Conserved strings in an Ising model with transverse fields on some sites on the complete graph of five sites

Each site has a spin ½ with Pauli matrices X, Y, Z, and a string is a product of these. Find the lowest eigenvalue E₀, and the next, of
  (a) H = −Z₁Z₂ − Z₁Z₃ − Z₁Z₄ − Z₁Z₅ − Z₂Z₃ − Z₂Z₄ − Z₂Z₅ − Z₃Z₄ − Z₃Z₅ − Z₄Z₅ − X₂
  (b) H = Z₁Z₂ − Z₁Z₃ + Z₁Z₄ + Z₁Z₅ + Z₂Z₃ + Z₂Z₄ − Z₂Z₅ + Z₃Z₄ + Z₃Z₅ + Z₄Z₅ − 3X₂
  (c) H = −2Z₁Z₂ − 2Z₁Z₃ − 2Z₁Z₄ − 2Z₁Z₅ − 2Z₂Z₃ − 2Z₂Z₄ − 2Z₂Z₅ − 2Z₃Z₄ − 2Z₃Z₅ − 2Z₄Z₅ − X₄
  (d) H = −Z₁Z₂ − 4Z₁Z₃ − Z₁Z₄ − 4Z₁Z₅ − 4Z₂Z₃ − Z₂Z₄ − 4Z₂Z₅ − Z₃Z₄ − Z₃Z₅ − Z₄Z₅ − 2X₅

Lower bounds are rounded down. Percentages come from the rounded numbers as printed.

(a) A sum Σ aP of mutually anticommuting strings squares to Σ a², so it is at least −√(Σ a²). Splitting the terms into such groups,
  −X₂ − Z₁Z₂ ≥ −√(1 + 1) = −√2
  −Z₁Z₃ − Z₂Z₃ − Z₁Z₄ − Z₂Z₄ − Z₃Z₄ − Z₁Z₅ − Z₂Z₅ − Z₃Z₅ − Z₄Z₅ ≥ −9 (term by term)
and E₀ ≥ −9 − √2 ≥ −10.4143.

The independent strings q₁ = Z₁Z₃, q₂ = Z₁Z₄ and q₃ = Z₁Z₅ commute with each other and with every term, so each can be set to ±1. Since Z₂Z₃ = q₁·Z₁Z₂, Z₂Z₄ = q₂·Z₁Z₂, Z₂Z₅ = q₃·Z₁Z₂, Z₁Z₃ = q₁, Z₁Z₄ = q₂, Z₁Z₅ = q₃, Z₃Z₄ = q₁q₂, Z₃Z₅ = q₁q₃, Z₄Z₅ = q₂q₃,
  H = −q₁ − q₂ − q₃ − q₁q₂ − q₁q₃ − q₂q₃ + (−1 − q₁ − q₂ − q₃)Z₁Z₂ − X₂.
Here Z₁Z₂ and X₂ anticommute. In a sector their sum is traceless, and gives a square root with either sign.

Each row is a sector. Its lowest level is the constant, if any, minus the length of each vector of coefficients.
q₁ q₂ q₃ | constant | coefficients of Z₁Z₂, X₂ | lowest level
+ + + | −6 | (−4, −1) | −6 − √17 ≈ −10.123
+ + − | 0 | (−2, −1) | −√5 ≈ −2.236
+ − + | 0 | (−2, −1) | −√5 ≈ −2.236
+ − − | 2 | (0, −1) | 1
− + + | 0 | (−2, −1) | −√5 ≈ −2.236
− + − | 2 | (0, −1) | 1
− − + | 2 | (0, −1) | 1
− − − | 0 | (2, −1) | −√5 ≈ −2.236

Each choice of the q's and of the roots' signs holds two states. So E₀ = −6 − √17 ≈ −10.1231, with two states. The next level is −√5, and the gap is 6 − √5 + √17 ≈ 7.8870. The first bound was 2.9% too low.

(b) Grouping the terms,
  −3X₂ + Z₁Z₂ ≥ −√(9 + 1) = −√10
  −Z₁Z₃ + Z₂Z₃ + Z₁Z₄ + Z₂Z₄ + Z₃Z₄ + Z₁Z₅ − Z₂Z₅ + Z₃Z₅ + Z₄Z₅ ≥ −9 (term by term)
and E₀ ≥ −9 − √10 ≥ −12.1623.

As before,
  H = −q₁ + q₂ + q₃ + q₁q₂ + q₁q₃ + q₂q₃ + (1 + q₁ + q₂ − q₃)Z₁Z₂ − 3X₂.

q₁ q₂ q₃ | constant | coefficients of Z₁Z₂, X₂ | lowest level
+ + + | 4 | (2, −3) | 4 − √13 ≈ 0.394
+ + − | −2 | (4, −3) | −7
+ − + | −2 | (0, −3) | −5
+ − − | −4 | (2, −3) | −4 − √13 ≈ −7.606
− + + | 2 | (0, −3) | −1
− + − | 0 | (2, −3) | −√13 ≈ −3.606
− − + | 0 | (−2, −3) | −√13 ≈ −3.606
− − − | 2 | (0, −3) | −1

Each choice of the q's and of the roots' signs holds two states. So E₀ = −4 − √13 ≈ −7.6056, with two states. The next level is −7, and the gap is −3 + √13 ≈ 0.6056. The first bound was 60% too low.

(c) Grouping the terms,
  −X₄ − 2Z₁Z₄ ≥ −√(1 + 4) = −√5
  −2Z₁Z₂ − 2Z₁Z₃ − 2Z₂Z₃ − 2Z₂Z₄ − 2Z₃Z₄ − 2Z₁Z₅ − 2Z₂Z₅ − 2Z₃Z₅ − 2Z₄Z₅ ≥ −18 (term by term)
and E₀ ≥ −18 − √5 ≥ −20.2361.

The independent strings q₁ = Z₁Z₂, q₂ = Z₁Z₃ and q₃ = Z₁Z₅ commute with each other and with every term, so each can be set to ±1. Since Z₂Z₄ = q₁·Z₁Z₄, Z₃Z₄ = q₂·Z₁Z₄, Z₄Z₅ = q₃·Z₁Z₄, Z₁Z₂ = q₁, Z₁Z₃ = q₂, Z₁Z₅ = q₃, Z₂Z₃ = q₁q₂, Z₂Z₅ = q₁q₃, Z₃Z₅ = q₂q₃,
  H = −2q₁ − 2q₂ − 2q₃ − 2q₁q₂ − 2q₁q₃ − 2q₂q₃ + (−2 − 2q₁ − 2q₂ − 2q₃)Z₁Z₄ − X₄.
Here Z₁Z₄ and X₄ anticommute. In a sector their sum is traceless, and gives a square root with either sign.

q₁ q₂ q₃ | constant | coefficients of Z₁Z₄, X₄ | lowest level
+ + + | −12 | (−8, −1) | −12 − √65 ≈ −20.062
+ + − | 0 | (−4, −1) | −√17 ≈ −4.123
+ − + | 0 | (−4, −1) | −√17 ≈ −4.123
+ − − | 4 | (0, −1) | 3
− + + | 0 | (−4, −1) | −√17 ≈ −4.123
− + − | 4 | (0, −1) | 3
− − + | 4 | (0, −1) | 3
− − − | 0 | (4, −1) | −√17 ≈ −4.123

Each choice of the q's and of the roots' signs holds two states. So E₀ = −12 − √65 ≈ −20.0623, with two states. The next level is −√17, and the gap is 12 − √17 + √65 ≈ 15.9392. The first bound was 0.87% too low.

(d) Grouping the terms,
  −2X₅ − 4Z₁Z₅ ≥ −√(4 + 16) = −2√5
  −Z₁Z₂ − 4Z₁Z₃ − 4Z₂Z₃ − Z₁Z₄ − Z₂Z₄ − Z₃Z₄ − 4Z₂Z₅ − Z₃Z₅ − Z₄Z₅ ≥ −18 (term by term)
and E₀ ≥ −18 − 2√5 ≥ −22.4722.

The independent strings q₁ = Z₁Z₂, q₂ = Z₁Z₃ and q₃ = Z₁Z₄ commute with each other and with every term, so each can be set to ±1. Since Z₂Z₅ = q₁·Z₁Z₅, Z₃Z₅ = q₂·Z₁Z₅, Z₄Z₅ = q₃·Z₁Z₅, Z₁Z₂ = q₁, Z₁Z₃ = q₂, Z₁Z₄ = q₃, Z₂Z₃ = q₁q₂, Z₂Z₄ = q₁q₃, Z₃Z₄ = q₂q₃,
  H = −q₁ − 4q₂ − q₃ − 4q₁q₂ − q₁q₃ − q₂q₃ + (−4 − 4q₁ − q₂ − q₃)Z₁Z₅ − 2X₅.
Here Z₁Z₅ and X₅ anticommute. In a sector their sum is traceless, and gives a square root with either sign.

q₁ q₂ q₃ | constant | coefficients of Z₁Z₅, X₅ | lowest level
+ + + | −12 | (−10, −2) | −12 − 2√26 ≈ −22.198
+ + − | −6 | (−8, −2) | −6 − 2√17 ≈ −14.246
+ − + | 6 | (−8, −2) | 6 − 2√17 ≈ −2.246
+ − − | 8 | (−6, −2) | 8 − 2√10 ≈ 1.675
− + + | 0 | (−2, −2) | −2√2 ≈ −2.828
− + − | 2 | (0, −2) | 0
− − + | 2 | (0, −2) | 0
− − − | 0 | (2, −2) | −2√2 ≈ −2.828

Each choice of the q's and of the roots' signs holds two states. So E₀ = −12 − 2√26 ≈ −22.1980, with two states. The next level is −6 − 2√17, and the gap is 6 − 2√17 + 2√26 ≈ 7.9518. The first bound was 1.2% too low.